Raising a 2-RDM bound without knowing the answer: 10 electrons in 8 orbitals of methyl vinyl ether with its C4–H9 and C4–H10 bonds stretched to 1.65 Å

Methyl vinyl ether (C₃H₆O, SMILES COC=C, with its heavy atoms numbered from the left), with its C4–H9 and C4–H10 bonds stretched from 1.07 to 1.65 Å. Bond lengths in Å: C3–C4 1.32. We keep 10 electrons in 8 delocalized RHF/6-31G* orbitals, named by their main parts, and freeze the other 22. Filled in the mean field: 1 = sp(O), 2 = σ(C4–H10) + σ(C4–H9), 3 = p(O) + π(C3–C4), 4 = σ(C4–H10) − σ(C4–H9), 5 = p(O) − π(C3–C4). Empty: 6 = σ*(C4–H10) + σ*(C4–H9), 7 = π*(C3–C4), 8 = σ*(C4–H10) − σ*(C4–H9).

H = Σ h_pq E_pq + ½ Σ (pq|rs)(E_pq E_rs − δ_qr E_ps), where E_pq = a_p†a_q + b_p†b_q, and a and b annihilate up and down electrons. Our bounds are for this finite model, defined by these rounded integrals, with h_pq = h_qp, (pq|rs) = (qp|rs) = (rs|pq) and all others zero. Repulsion integrals under 10 were replaced by their mean field. All energies are in millihartree.
h11 = −4195, h22 = −3178, h33 = −3783, h44 = −2915, h55 = −3301, h66 = −2630, h77 = −3020, h88 = −2785, h12 = −14, h14 = 78, h16 = −38, h24 = −66, h26 = −434, h35 = −202, h37 = 156, h46 = 59, h48 = −459, h57 = −39, h68 = −30
(11|11) = 883, (11|22) = 181, (11|33) = 616, (11|44) = 189, (11|55) = 331, (11|66) = 174, (11|77) = 294, (11|88) = 199, (22|22) = 484, (22|33) = 200, (22|44) = 408, (22|55) = 334, (22|66) = 448, (22|77) = 353, (22|88) = 441, (33|33) = 606, (33|44) = 203, (33|55) = 363, (33|66) = 189, (33|77) = 349, (33|88) = 222, (44|44) = 397, (44|55) = 304, (44|66) = 403, (44|77) = 312, (44|88) = 419, (55|55) = 421, (55|66) = 301, (55|77) = 435, (55|88) = 358, (66|66) = 456, (66|77) = 318, (66|88) = 431, (77|77) = 494, (77|88) = 373, (88|88) = 491
(13|13) = 65, (15|15) = 18, (24|24) = 108, (25|25) = 22, (26|26) = 118, (27|27) = 31, (28|28) = 47, (35|35) = 97, (37|37) = 47, (46|46) = 87, (48|48) = 110, (56|56) = 12, (57|57) = 120, (58|58) = 10, (67|67) = 19, (68|68) = 108, (78|78) = 10
(11|12) = 14, (11|14) = −34, (11|16) = 18, (11|24) = 20, (11|26) = 16, (11|35) = 167, (11|37) = −70, (11|46) = −18, (11|48) = 29, (11|57) = −86, (11|68) = 15, (22|26) = 95, (22|35) = −54, (22|37) = −15, (22|48) = 56, (22|57) = 104, (33|14) = −22, (33|16) = 10, (33|24) = 13, (33|26) = 25, (33|35) = 128, (33|37) = −37, (33|46) = −11, (33|48) = 40, (33|57) = −93, (44|26) = 22, (44|35) = −44, (44|48) = 25, (44|57) = 70, (55|26) = 81, (55|35) = −30, (55|48) = 92, (55|57) = 17, (66|14) = 10, (66|26) = 46, (66|35) = −46, (66|37) = −14, (66|57) = 89, (77|26) = 94, (77|35) = −61, (77|37) = 37, (77|48) = 98, (88|26) = 64, (88|35) = −59, (88|37) = −11, (88|48) = 77, (88|57) = 95
(13|15) = 33, (13|17) = −19, (14|35) = −10, (15|17) = −11, (24|46) = −65, (24|68) = 100, (25|27) = 25, (25|56) = 15, (25|67) = 19, (26|35) = −21, (26|48) = 91, (26|57) = 48, (27|56) = 17, (27|67) = 23, (28|46) = 51, (28|68) = −23, (35|37) = −45, (35|48) = −23, (35|57) = −32, (37|57) = −36, (46|68) = −75, (48|57) = 35, (56|67) = 14, (58|78) = 10

We want a good lower bound on the energy E of the lowest singlet, and will compare with a trial state only at the end. The variational 2-RDM (two-electron reduced density matrix) lower bound, or bootstrap, is a semidefinite program. Its unknowns are the one- and two-body moments (expectation values), and it minimizes ⟨H⟩ under conditions that the true state meets. The moments that it finds, the minimizer, need not be those of any state. They can be taken real, and averaged over spin rotations and the changes of orbitals' signs that leave H unchanged. We start with the sum rules ⟨N⟩ = 10, ⟨E_pq N⟩ = 10⟨E_pq⟩ and ⟨S²⟩ = 0, and with ⟨O†O⟩ ≥ 0 for every O that removes two electrons (the P condition), adds two (Q) or moves one (G). At each step we try further conditions, going on to larger ones, up to a limit, if none gains much. We shortlist them by their results, and from that list keep the cheapest that gains at least half as much as the best.

For orbital 1, say, α1 = a1†a1, β1 = b1†b1, α1′ = 1 − α1, n1 = E11, m1 = 2 − n1, S1 is its spin, and s1 and d1 project on single and double occupation. Numbers are computed in floating point unless they are called proved. Proved bounds are rounded outwards. Unproved energies and gains can be off by 1 in their last digit, as we round them so that they add up. Working uses the printed numbers, an expectation value given without working uses the unrounded moments, and a 0 may be a small number rounded.

Step 1. P, Q and G give −20169.935. We show a few of the moments, rounded, in units of 10⁻⁴.
moment | meaning | minimizer
n6 | electrons in orbital 6 | 1089
m4 | holes in orbital 4 | 933
n7 | electrons in π*(C3–C4) | 884
m5n7 | holes in orbital 5 times electrons in π*(C3–C4) | 1588
m2n6 | holes in orbital 2 times electrons in orbital 6 | 1287
m4n8 | holes in orbital 4 times electrons in orbital 8 | 1166
S6·S8 | spin correlation of orbital 6 and orbital 8 | −224
S2·S4 | spin correlation of orbital 2 and orbital 4 | −186
S2·S5 | spin correlation of orbital 2 and orbital 5 | −103
E75² | a pair from orbital 5 to π*(C3–C4) | −3445
E84² | a pair from orbital 4 to orbital 8 | −2693
E62² | a pair from orbital 2 to orbital 6 | −2653

Erdahl's T1 condition is ⟨O†O + OO†⟩ ≥ 0 for any sum O of products of three annihilators. The three-body terms cancel. T2 is like T1, but for products of a creator followed by two annihilators. The negative eigenvalues of the whole T1 matrix, over spin orbitals, add up to −4269 in those units, with most weight on products of the orbitals 257 (11%), 468 (9%), 458 (6%) and 278 (5%). Those of T2 add up to −18496, led by 7†57 (3%), 6†57 (3%), 7†48 (3%) and 5†57 (2%).

To find the numbered tests, we scan thousands of simple inequalities at the minimizer, and pick a few that it breaks, favouring short ones with a large estimated gain.

(1) This tests the amplitude for moving two electrons from orbitals 5 and 6 to orbital 2 and π*(C3–C4) with the T2 operators u = b7†b5a7 and v = b6†b2a7, writing (u,v) for ⟨u†v + vu†⟩.
(u,u) = ⟨β5α7β7′ + β5′α7′β7⟩ = ⟨α7 − β5′α7 + β5′β7 − α7β7⟩ = 442 − 396 + 398 − 424 = 20
(v,v) = ⟨β2β6′α7 + β2′β6α7′⟩ = ⟨α7 + β2′β6 − β2′α7 − β6α7⟩ = 442 + 331 − 150 − 145 = 478
(u,v) = ⟨−b2†b7†b6b5⟩ = 212
For O = 3u − v, (O,O) = 9(20) + 478 − 6(212) = −614, which is impossible.

(2) The spin of π*(C3–C4) can't pair fully with orbitals 3 and 6 at once. They have spin j ≤ 1, and its product with a spin ½ is at least −(j + 1)/2. So S7·(S3 + S6) ≥ −s7.
⟨s7 + S3·S7 + S6·S7⟩ = 36 + (−3) + (−81) = −48, which is impossible.

Braces limit O to some orbitals. Three sets in braces give the orbitals for each of O's three factors. Doublet or quartet limits O to that spin. We can ask that a few orbitals have a positive reduced density matrix, with only the electron numbers and spins that the other orbitals can complete. Its higher moments are new unknowns, shared with any other condition on those orbitals. A triangle inequality says that the probabilities of an occupation pattern on three spin orbitals and of its opposite have a nonnegative sum.
A condition's cost is its number of Lagrange multipliers: one for an equation or inequality, and r(r + 1)/2 for each spin block with r rows, which makes 6304 for P, Q and G. Its least eigenvalue is that of its matrix at the current minimizer, in the moments' units, with a row for each distinct product of operators. Its gain is the rise in the bound when we add it and solve again. A density matrix has a row for each allowed state. Higher moments are chosen to make the least eigenvalue as large as possible, even where kept conditions share them.
To search for good orbitals for a type of condition, we estimate the gains of many choices, solve with up to three of the most promising, and list the best. Other candidates may just take the orbitals of a numbered test. In all we solve with 12 conditions, and list 8.
condition | cost | least eigenvalue | gain
(1) with any coefficients | 3 | −63 | 1.320
doublet T1 on {2,4,6}{4,6,8}{4,6,8} | 153 | −75 | 1.824
(2) for every choice of orbitals | 168 | – | 0.448
quartet T2 on {2,5,6,7} | 300 | −69 | 2.470
density matrices of {3,6,7}, {4,6,8}, {5,6,7} and {6,7,8} | 420 | −6.1 | 1.178
density matrix of {2,5,6,7} | 902 | −2.6 | 3.956
T1 on {2,4,5}{4,6,7}{4,6,7,8} | 981 | −91 | 4.772
all triangle inequalities | 1120 | −58 | 1.019
We keep quartet T2 on {2,5,6,7}, and the bound rises to −20167.465.

Step 2. From here on we mostly pick moments that have changed a lot, or that a test below depends on.
moment | meaning | last minimizer | minimizer
d7 | π*(C3–C4) doubly occupied | 424 | 376
m2 | holes in orbital 2 | 846 | 821
S4·S7 | spin correlation of orbital 4 and π*(C3–C4) | −16 | −72
S5·S8 | spin correlation of orbital 5 and orbital 8 | 11 | −36
E62² | a pair from orbital 2 to orbital 6 | −2653 | −2760

The negative eigenvalues of T1 add up to −3745, led by 278 (6%), 456 (6%), 257 (6%) and 468 (6%). Those of T2 add up to −16034, led by 5†57 (3%), 7†57 (2%), 7†48 (2%) and 2†26 (2%).

(3) X = α7 + β7 − α3′ − α5′ takes integer values, so X(X − 1) ≥ 0.
⟨½X(X − 1)⟩ = ⟨α3′ + α5′ + α3′α5′ − α3′α7 − α3′β7 − α5′α7 − α5′β7 + α7β7⟩ = 49 + 404 + 0 − 49 − 46 − 373 − 374 + 376 = −13, which is impossible.

(4) This tests the amplitude for moving two electrons from orbitals 4 and 6 to orbitals 2 and 8 with the T1 operators u = a2b6a8, v = a4a6b6 and w = a5b7a8.
(u,u) = ⟨α2β6α8 + α2′β6′α8′⟩ = ⟨α2′ − α2′β6 − α2′α8 + β6α8⟩ = 410 − 320 − 115 + 199 = 174
(v,v) = ⟨α4α6β6 + α4′α6′β6′⟩ = ⟨α4′ − α4′α6 − α4′β6 + α6β6⟩ = 470 − 236 − 260 + 344 = 318
(w,w) = ⟨α5β7α8 + α5′β7′α8′⟩ = ⟨α5′ − α5′β7 − α5′α8 + β7α8⟩ = 404 − 374 − 119 + 102 = 13
(u,v) = ⟨−a2†a8†a6a4⟩ = 250
(u,w) = ⟨a5†b7†b6a2⟩ = −34
(v,w) = 0
For O = 4u − 3v + 3w, (O,O) = 16(174) + 9(318) + 9(13) − 24(250) + 24(−34) − 18(0) = −1053, which is impossible.

We solve with 13 conditions, and list 9.
condition | cost | least eigenvalue | gain
(4) alone | 1 | – | 0.345
density matrix of {2,4,6} | 105 | −4.1 | 0.266
density matrix of {3,5,7} | 105 | −0.76 | 0.164
(3) for every choice of orbitals | 168 | – | 0.108
quartet T2 on {2,4,6,8} | 300 | −39 | 0.624
density matrices of {2,3,5}, {2,4,6}, {2,4,8} and {2,6,8} | 420 | −4.8 | 0.539
T1 on {2,4,5}{4,6,7}{4,6,7,8} | 981 | −80 | 2.772
doublet T1 on {2,4,5}{2,6,7,8}{4,5,6,7} | 1596 | −114 | 3.388
T1 on {4,6,8}{2,5,6,8}{4,5,6,7} | 1675 | −115 | 3.657
We keep T1 on {2,4,5}{4,6,7}{4,6,7,8}, and the bound rises to −20164.693.

Step 3.
moment | meaning | last minimizer | minimizer
n8 | electrons in orbital 8 | 753 | 667
m5n8 | holes in orbital 5 times electrons in orbital 8 | 427 | 173
S4·S7 | spin correlation of orbital 4 and π*(C3–C4) | −72 | −14
E64² | a pair from orbital 4 to orbital 6 | −2237 | −2469
E62E84 | electrons from orbital 2 to orbital 6 and from orbital 4 to orbital 8 | −2065 | −2345

The negative eigenvalues of T1 add up to −1015, led by 448 (8%), 567 (7%), 577 (6%) and 257 (6%). Those of T2 add up to −6125, led by 6†48 (3%), 4†26 (3%), 5†57 (3%) and 8†57 (2%).

(5) This tests the amplitude for moving a pair from orbital 4 to orbital 6 with the T1 operators u = a4b4a8, v = a2b2a8 and w = a6b6a8.
(u,u) = ⟨α4β4α8 + α4′β4′α8′⟩ = ⟨α8 + α4′β4′ − α4′α8 − β4′α8⟩ = 333 + 305 − 274 − 227 = 137
(v,v) = ⟨α2β2α8 + α2′β2′α8′⟩ = ⟨α8 + α2′β2′ − α2′α8 − β2′α8⟩ = 333 + 198 − 124 − 159 = 248
(w,w) = ⟨α6β6α8 + α6′β6′α8′⟩ = ⟨1 − α6 − β6 − α8 + α6β6 + α6α8 + β6α8⟩ = 10000 − 529 − 529 − 333 + 361 + 71 + 202 = 9243
(u,v) = ⟨a4†b4†b2a2⟩ = 188
(u,w) = ⟨a6†b6†b4a4⟩ = −1235
(v,w) = ⟨a6†b6†b2a2⟩ = −1174
For O = 9u − 2v + w, (O,O) = 81(137) + 4(248) + 9243 − 36(188) + 18(−1235) − 4(−1174) = −2970, which is impossible.

T2′ extends T2 by letting each of its two squares add its own single annihilators, on any of the same orbitals, to O.
We solve with 23 conditions, and list 12. From a long list like this one we also drop some at random, but never the best of all.
condition | cost | least eigenvalue | gain
T1 on {8}{2,4,6}{2,4,6} | 51 | −34 | 0.180
T1 on {2,4,6,8} | 220 | −36 | 0.401
quartet T2 on {4,6,7,8} | 300 | −20 | 0.245
density matrix of {2,4,6,8} | 902 | −1.3 | 1.067
T1 on {4,6,8}{2,5,6,8}{4,5,6,7} | 1675 | −34 | 0.922
T1 on {2,4,5,6,7,8} | 2695 | −56 | 1.498
T2′ on {2,4,6,8} | 2928 | −70 | 0.589
quartet T2 on {2,4,5,6,7,8} | 4095 | −41 | 1.887
T2′ on {2,4,5}†{2,4,5,6}{4,6,7,8} | 5436 | −50 | 0.874
T1 on {2,3,4,5,6,7,8} | 6958 | −59 | 2.260
quartet T2 on {2,3,4,5,6,7,8} | 10878 | −52 | 2.332
T2′ on {2,3,4,5,6,7}†{2,4,5,6}{4,5,6,8} | 13458 | −57 | 1.563
We keep T1 on {2,4,5,6,7,8}, and the bound rises to −20163.195.

Step 4.
moment | meaning | last minimizer | minimizer
d7 | π*(C3–C4) doubly occupied | 375 | 365
m5 | holes in orbital 5 | 798 | 739
m5n8 | holes in orbital 5 times electrons in orbital 8 | 173 | 61
n7n8 | electrons in π*(C3–C4) times electrons in orbital 8 | 214 | 95
E24E86 | electrons from orbital 4 to orbital 2 and from orbital 6 to orbital 8 | −766 | −828

The negative eigenvalues of T1 add up to −276, led by 257 (18%), 577 (14%), 378 (8%) and 567 (6%). Those of T2 add up to −2352, led by 7†57 (4%), 5†57 (3%), 2†57 (3%) and 6†57 (3%).

(6) This tests the amplitude for moving two electrons from orbitals 3 and 5 to π*(C3–C4) with the T1 operators u = a5a7b7, v = a2b2a5, w = a3b3a5 and x = a3a5b5.
(u,u) = ⟨α5α7β7 + α5′α7′β7′⟩ = ⟨α5′ − α5′α7 − α5′β7 + α7β7⟩ = 38
(v,v) = ⟨α2β2α5 + α2′β2′α5′⟩ = ⟨1 − α2′ − β2′ − α5′ + α2′β2′ + α2′α5′ + β2′α5′⟩ = 9164
(w,w) = ⟨α3β3α5 + α3′β3′α5′⟩ = ⟨1 − α3′ − β3′ − α5′ + α3′β3′ + α3′α5′ + β3′α5′⟩ = 9588
(x,x) = ⟨α3α5β5 + α3′α5′β5′⟩ = ⟨1 − α3′ − α5′ − β5′ + α3′α5′ + α3′β5′ + α5′β5′⟩ = 9551
(u,v) = ⟨a7†b7†b2a2⟩ = −320
(u,w) = ⟨a7†b7†b3a3⟩ = −390
(u,x) = ⟨−a7†b7†b5a3⟩ = −502
(v,w) = ⟨a3†b3†b2a2⟩ = 3
(v,x) = ⟨−a3†b5†b2a2⟩ = 6
(w,x) = ⟨−b5†b3 + b5†b3α3′ + b5†b3α5′⟩ = 2
For O = 20u + v + w + x, (O,O) = 400(38) + 9164 + 9588 + 9551 + 40(−320) + 40(−390) + 40(−502) + 2(3) + 2(6) + 2(2) = −4955, which is impossible.

condition | cost | least eigenvalue | gain
(6) alone | 1 | – | 0.118
T1 on {5}{2,3,7}{2,3,5,7} | 84 | −16 | 0.279
all triangle inequalities | 1120 | 0.05 | 0.000
density matrices of {2,3,5,7} and {2,5,6,7} | 1804 | −0.93 | 1.161
quartet T2 on {2,3,4,5,6,7,8} | 10878 | −23 | 1.093
quartet T2 on {1,2,3,6,7,8}†{1,3,4,5,6,7,8}{2,3,4,5,6,7,8} | 14196 | −15 | 0.479
all of T1 | 15792 | −23 | 0.775
quartet T2 | 25200 | −23 | 1.102
T2′ on {2,4,5,6,7,8} | 30201 | −61 | 2.102
We keep the density matrices of {2,3,5,7} and {2,5,6,7}, and the bound rises to −20162.034.

Step 5.
moment | meaning | last minimizer | minimizer
n6 | electrons in orbital 6 | 1050 | 1035
m5n6 | holes in orbital 5 times electrons in orbital 6 | 302 | 182
n6n7 | electrons in orbital 6 times electrons in π*(C3–C4) | 352 | 213
S6·S7 | spin correlation of orbital 6 and π*(C3–C4) | −44 | −55
E82E64 | electrons from orbital 2 to orbital 8 and from orbital 4 to orbital 6 | −1173 | −1118

The negative eigenvalues of T1 add up to −82, led by 378 (17%), 567 (7%), 368 (7%) and 267 (6%). Those of T2 add up to −1130, led by 6†46 (4%), 6†68 (3%), 4†26 (3%) and 6†26 (3%).

(7) This tests the amplitude for moving an electron from orbital 4 to orbital 8 with the T2 operators u = b6†a6a8, v = b7†a7a8, w = b4†a4a8 and x = b6†a4a6.
(u,u) = ⟨α6β6′α8 + α6′β6α8′⟩ = ⟨β6 − α6β6 + α6α8 − β6α8⟩ = 518 − 339 + 29 − 174 = 34
(v,v) = ⟨α7β7′α8 + α7′β7α8′⟩ = ⟨β7 − α7β7 + α7α8 − β7α8⟩ = 404 − 355 + 15 − 23 = 41
(w,w) = ⟨α4β4′α8 + α4′β4α8′⟩ = ⟨α4′ − α4′β4′ − α4′α8 + β4′α8⟩ = 472 − 307 − 250 + 201 = 116
(x,x) = ⟨α4α6β6′ + α4′α6′β6⟩ = ⟨α6 − α4′α6 + α4′β6 − α6β6⟩ = 518 − 249 + 284 − 339 = 214
(u,v) = ⟨−a6†b7†b6a7⟩ = −37
(u,w) = ⟨−a4†b6†b4a6⟩ = 35
(u,x) = ⟨−a8†a4α6 + a8†a4β6⟩ = −(−12) + 16 = 28
(v,w) = ⟨−a4†b7†b4a7⟩ = 6
(v,x) = 0
(w,x) = ⟨−a8†b6†b4a6⟩ = −28
For O = 7u + 5v − 2w − x, (O,O) = 49(34) + 25(41) + 4(116) + 214 + 70(−37) − 28(35) − 14(28) − 20(6) − 10(0) + 4(−28) = −825, which is impossible.

condition | cost | least eigenvalue | gain
(7) with any coefficients | 10 | −11 | 0.104
doublet T1 | 14196 | −6.8 | 0.136
all of T1 | 15792 | −6.8 | 0.137
quartet T2 | 25200 | −21 | 0.357
T2′ on {2,4,5,6,7,8} | 30201 | −36 | 1.067
We keep T2′ on {2,4,5,6,7,8}, and the bound rises to −20160.967.

Step 6.
moment | meaning | last minimizer | minimizer
m4n7 | holes in orbital 4 times electrons in π*(C3–C4) | 147 | 80
n6n7 | electrons in orbital 6 times electrons in π*(C3–C4) | 213 | 137
S5·S6 | spin correlation of orbital 5 and orbital 6 | 21 | 7
E75E26 | electrons from orbital 5 to π*(C3–C4) and from orbital 6 to orbital 2 | 432 | 383
E84E26 | electrons from orbital 4 to orbital 8 and from orbital 6 to orbital 2 | 571 | 542

The negative eigenvalues of T1 add up to −14, led by 377 (15%), 368 (15%), 266 (9%) and 577 (9%). Those of T2 add up to −144, led by 5†57 (8%), 7†57 (4%), 5†37 (4%) and 3†35 (2%).

We solve with 5 conditions, and list 4.
condition | cost | least eigenvalue | gain
density matrices of {1,2,4}, {1,4,6}, {1,4,7} and {1,4,8} | 420 | 0 | 0.001
density matrix of {1,4,7,8} | 902 | 0 | 0.002
all of T1 | 15792 | −2.4 | 0.032
quartet T2 | 25200 | −2.1 | 0.031
The last addition has cut the gain of quartet T2 from 0.357 to 0.031. We keep all of T1, and the bound rises to −20160.935.

We stop here, as the conditions' gains have become small next to their total so far.

How much is still missing? The bound has risen by 9.000, while the sum of T2's negative eigenvalues, in units of 10⁻⁴, has gone from −18496 to −104. But that sum can't see what T2 itself misses, so a small one doesn't mean a small gap. To know, we need an upper bound.
A configuration lists the number of electrons in each orbital. The upper bound comes from a trial state, here the lowest singlet eigenvector, at −20160.166. Its main configurations, with their weights rounded down, are 22222000 88.3%, 21212101 2.9%, 22220020 2.6%, 22202200 1.5%, 20222200 1.3%, 22202002 1.1%. So the gap was 9.769 and is now 0.769, with 92% of it closed.

These six additions cost 51773. Leaving out each addition in turn would lose 0.000, 0.000, 0.000, 0.073, 0.962 and 0.032. So T1 on {2,4,5,6,7,8}, for one, could now be dropped. For comparison, P, Q and G would leave 2.270 with all of T1 at a cost of 15792, or 0.349 with all of T2′ at a cost of 164856.

For the conditions that we kept, the Lagrange multipliers write H as a constant plus terms with nonnegative expectation values (a sum-of-squares certificate, too long to print). Rounding them and the trial state, checking in exact arithmetic and rounding the result outwards proves −20160.936 ≤ E ≤ −20160.165.
Evaluating the certificate in the trial state shows where the remaining gap is, rounded so as to add up: 0.002 in P, 0.047 in Q, 0.336 in G, 0.057 in the density matrices of {2,3,5,7} and {2,5,6,7}, 0.250 in T2′ on {2,4,5,6,7,8} and 0.077 in all of T1. The other conditions have under 0.001 each.